Casimir bounds for a Heisenberg magnet on a wheel with six spokes

Site i has spin sᵢ and spin vector Sᵢ (ħ = 1). Enclose the lowest eigenvalue E₀ of
  H = S₁·S₂ + S₁·S₆ + 2S₁·S₇ + S₂·S₃ + 2S₂·S₇ + S₃·S₄ + 2S₃·S₇ + S₄·S₅ + 2S₄·S₇ + S₅·S₆ + 2S₅·S₇ + 2S₆·S₇, with spin 1/2 on sites 1, 2, 3, 4, 5 and 6; 5/2 on site 7

Giving each term its own lowest eigenvalue, E₀ ≥ −51/2. Larger blocks can do better, and the addition of angular momenta solves some of them.

If the spins of two groups of sites add up to p ≥ q, the scalar product of their spin vectors is at least −q(p + 1). Allowing stars (a site with some of its neighbours), write H as the sum of the left sides in
  (1/2)S₁·(S₂ + S₆ + S₇) ≥ −(1/2)·(1/2)·(9/2) = −9/8
  (1/2)S₂·(S₁ + S₃ + S₇) ≥ −9/8
  (1/2)S₃·(S₂ + S₄ + S₇) ≥ −9/8
  (1/2)S₄·(S₃ + S₅ + S₇) ≥ −9/8
  (1/2)S₅·(S₄ + S₆ + S₇) ≥ −9/8
  (1/2)S₆·(S₁ + S₅ + S₇) ≥ −9/8
  (3/2)S₇·(S₁ + S₂ + S₃ + S₄ + S₅ + S₆) ≥ −(3/2)·(5/2)·4 = −15
The shared terms add up: 1/2 + 1/2 = 1 for S₁·S₂, S₁·S₆, S₂·S₃, S₃·S₄, S₄·S₅, S₅·S₆; 1/2 + 3/2 = 2 for S₁·S₇, S₂·S₇, S₃·S₇, S₄·S₇, S₅·S₇, S₆·S₇. So E₀ ≥ −87/4 = −21.75.

Over all pairs of a group with total spin S, Σ Sᵢ·Sⱼ = [S(S+1) − Σ sᵢ(sᵢ+1)]/2. Allowing fully connected groups, write H as the sum of the left sides in
  S₁·S₂ + S₁·S₇ + S₂·S₇ ≥ (15/4 − 2·(3/4) − 35/4)/2 = −13/4
  S₁·S₆ + S₁·S₇ + S₆·S₇ ≥ −13/4
  S₂·S₃ + S₂·S₇ + S₃·S₇ ≥ −13/4
  S₃·S₄ + S₃·S₇ + S₄·S₇ ≥ −13/4
  S₄·S₅ + S₄·S₇ + S₅·S₇ ≥ −13/4
  S₅·S₆ + S₅·S₇ + S₆·S₇ ≥ −13/4
Here 1 + 1 = 2 for S₁·S₇, S₂·S₇, S₆·S₇, S₃·S₇, S₄·S₇, S₅·S₇. So E₀ ≥ −39/2 = −19.5. Allowing bipartite blocks (two groups with every bond between them) gains nothing.

For an upper bound, take the state with
  S₁ + S₂ + S₃ + S₄ + S₅ + S₆ (spin 3) and S₇ coupled to spin 1/2 up, with scalar product −10 and ⟨S₁ᶻ⟩ = ⟨S₂ᶻ⟩ = ⟨S₃ᶻ⟩ = ⟨S₄ᶻ⟩ = ⟨S₅ᶻ⟩ = ⟨S₆ᶻ⟩ = 2/9, ⟨S₇ᶻ⟩ = −5/6
In a group of sites at its largest spin p, Sᵢ acts as sᵢ/p times the group's spin, and an inner bond gives sᵢsⱼ. The moments follow from a rule: if spins p and q are coupled to total spin S with Sᶻ = S, the first has the mean z component [S(S+1) + p(p+1) − q(q+1)]/(2S + 2). This gives ⟨H⟩ = 1/4 + 1/4 + 2·(−5/3) + 1/4 + 2·(−5/3) + 1/4 + 2·(−5/3) + 1/4 + 2·(−5/3) + 1/4 + 2·(−5/3) + 2·(−5/3) = −37/2 = −18.5.

Hence −19.5 ≤ E₀ ≤ −18.5, a gap of 5.4% of the trial energy's depth below the spectrum's mean (at 0). Numerically (uncertified) E₀ ≈ −18.5000, so the lower bound has all of the slack.